The sixth electron miniband of an InGaAs-based superlattice with ten layers in 37.8 nm

At zero in-plane momentum, an electron's envelope u(z) has H = −(d/dz) p (d/dz) + V, with p = (38.1/m) meV nm² for a relative mass m. These model layers repeat without end:

layer | material | d (nm) | V (meV) | m
1 | In0.52Al0.48As | 2.5 | 520 | 0.075
2 | In0.53Ga0.47As | 7 | 0 | 0.043
3 | In0.52Al0.48As | 2.5 | 520 | 0.075
4 | In0.53Ga0.47As | 6 | 0 | 0.043
5 | In0.52Al0.48As | 0.8 | 520 | 0.075
6 | In0.53Ga0.47As | 7 | 0 | 0.043
7 | In0.52Al0.48As | 1.2 | 520 | 0.075
8 | In0.53Ga0.47As | 4 | 0 | 0.043
9 | In0.52Al0.48As | 0.8 | 520 | 0.075
10 | In0.53Ga0.47As | 6 | 0 | 0.043

Enclose miniband 6 for all Bloch vectors, in meV.

All bounds are rounded outwards (lower ones down, upper ones up). Widths, gaps and percentages come from the printed bounds.

A free (Neumann) cut lets u jump, so it can only lower the levels. A hard (Dirichlet) one forces u = 0, and can only raise them. Neither leaves any dependence on the Bloch vector. Cutting all ten interfaces leaves boxes with levels V + p(jπ/d)², from j = 0 if free and j = 1 if hard. Here p ≈ 508.0, 886.05, 508.0, 886.05, 508.0, 886.05, 508.0, 886.05, 508.0, 886.05 and pπ²/d² ≈ 802.2, 178.5, 802.2, 242.9, 7834, 178.5, 3482, 546.6, 7834, 242.9. Rounded outwards, the free levels start 0, 0, 0, 0, 0, 178, 178 and the hard ones 179, 179, 243, 243, 547, 714, 714.

Cutting through the middles of layers 1, 3, 5, 7 and 9 leaves five wells.

between layers | lowest free levels ≥ | lowest hard levels ≤
1 and 3 | 72.2, 290.3 | 89.6, 368.4, 851.2
3 and 5 | 66.4, 326.5 | 133.9, 549.1
5 and 7 | 47.3, 245.7, 669.4 | 118.9, 481.1
7 and 9 | 86.2, 537.6 | 283.6, 1176.1
9 and 1 | 66.4, 326.5 | 133.9, 549.1

Sorted, these put miniband 6 in [245.7, 368.4] and miniband 7 above 290.3, which doesn't separate them.

Each level is certified by a count. A layer's solution with end values u and w gives ⟨H − E⟩ = a(u² + w²) − 2buw, where q = √(|E − V|/p), a = pq cot qd and b = pq/sin qd (hyperbolic if E < V). Adding these forms gives an exact Schur complement, a cyclic matrix in which neighbouring interfaces couple by −b (the last by +b if u is antiperiodic). So the levels below E number Σ ⌊qd/π⌋, over layers with E > V, plus that matrix's negative pivots (Wittrick–Williams).

By Floquet theory the bottom of miniband 6 is the sixth antiperiodic level. At E = 302.4, with p and q unrounded in the later columns:

layer | E − V | q | qd | a | b
1 | −217.6 | 0.6545 | 1.636 | 358.68 | 134.58
2 | 302.4 | 0.5842 | 4.089 | 371.87 | −637.36
3 | −217.6 | 0.6545 | 1.636 | 358.68 | 134.58
4 | 302.4 | 0.5842 | 3.505 | 1360.26 | −1455.42
5 | −217.6 | 0.6545 | 0.524 | 691.99 | 606.89
6 | 302.4 | 0.5842 | 4.089 | 371.87 | −637.36
7 | −217.6 | 0.6545 | 0.785 | 506.99 | 382.75
8 | 302.4 | 0.5842 | 2.337 | −497.94 | 718.25
9 | −217.6 | 0.6545 | 0.524 | 691.99 | 606.89
10 | 302.4 | 0.5842 | 3.505 | 1360.26 | −1455.42

From the interface before layer 1, the diagonal is 1718.94, 730.55, 730.55, 1718.94, 2052.25, 1063.86, 878.86, 9.05, 194.05, 2052.25 and the corner entry −1455.42. These rounded entries have pivots 1719, 720, 166, 1610, 737, 564, 158, −916, 757, 5.7, of the same signs as the exact ones, so the count is 4 + 1 = 5 and the bottom is above 302.4.

The top of miniband 6 is the sixth periodic level. At E = 310.6:

layer | E − V | q | qd | a | b
1 | −209.4 | 0.6420 | 1.605 | 353.58 | 136.54
2 | 310.6 | 0.5921 | 4.144 | 334.70 | −622.28
3 | −209.4 | 0.6420 | 1.605 | 353.58 | 136.54
4 | 310.6 | 0.5921 | 3.552 | 1204.29 | −1313.59
5 | −209.4 | 0.6420 | 0.514 | 689.88 | 607.92
6 | 310.6 | 0.5921 | 4.144 | 334.70 | −622.28
7 | −209.4 | 0.6420 | 0.770 | 503.96 | 384.18
8 | 310.6 | 0.5921 | 2.368 | −537.43 | 751.03
9 | −209.4 | 0.6420 | 0.514 | 689.88 | 607.92
10 | 310.6 | 0.5921 | 3.552 | 1204.29 | −1313.59

From the interface before layer 1, the diagonal is 1557.87, 688.28, 688.28, 1557.87, 1894.17, 1024.58, 838.66, −33.47, 152.45, 1894.17 and the corner entry 1313.59. These rounded entries have pivots 1558, 676, 116, 1397, 659, 464, 3.4, −43434, 165, −25.0, of the same signs as the exact ones, so the count is 4 + 2 = 6 and the top is below 310.6.

Bisecting on the same count gives the levels for each choice of cut:

cut at | bottom ≥ | top ≤ | excess over the last row's width | time
every interface | 178 | 714 | 6558% | –
every barrier | 245.7 | 368.4 | 1424% | 1.3 s
middle of layer 1 only | 298.5 | 311.4 | 60% | 0.2 s on average
middle of layer 2 only | 176 | 320 | 1689% | –
middle of layer 3 only | 301.8 | 319.4 | 119% | –
middle of layer 4 only | 179 | 315 | 1589% | –
middle of layer 5 only | 293.1 | 320.7 | 243% | –
middle of layer 6 only | 185 | 324 | 1627% | –
middle of layer 7 only | 278.6 | 315.5 | 358% | –
middle of layer 8 only | 184 | 324 | 1639% | –
middle of layer 9 only | 302.4 | 314.0 | 44% | –
middle of layer 10 only | 197 | 323 | 1465% | –
no cut | 302.47 | 310.52 | – | 0.1 s

The free cut in layer 7 loses about 24 at the bottom. Adding γu² just after it and subtracting γu² just before it changes nothing in the uncut crystal, but makes the bound 296.31 at γ = −230, 302.47 at γ = −460 and 258.33 at γ = −930 meV nm. These γ are chosen from the uncut crystal's edge state, as about half, once and twice its p(du/dz)/u ≈ −465 there.

With no cut, the bottom is also at most 302.48 and the top at least 310.51, so the width lies in [8.03, 8.05]. Miniband 5 ends in [176.67, 176.68], so the gap below lies in [125.79, 125.81]. Miniband 7 starts in [323.72, 323.73], so the gap above lies in [13.20, 13.22].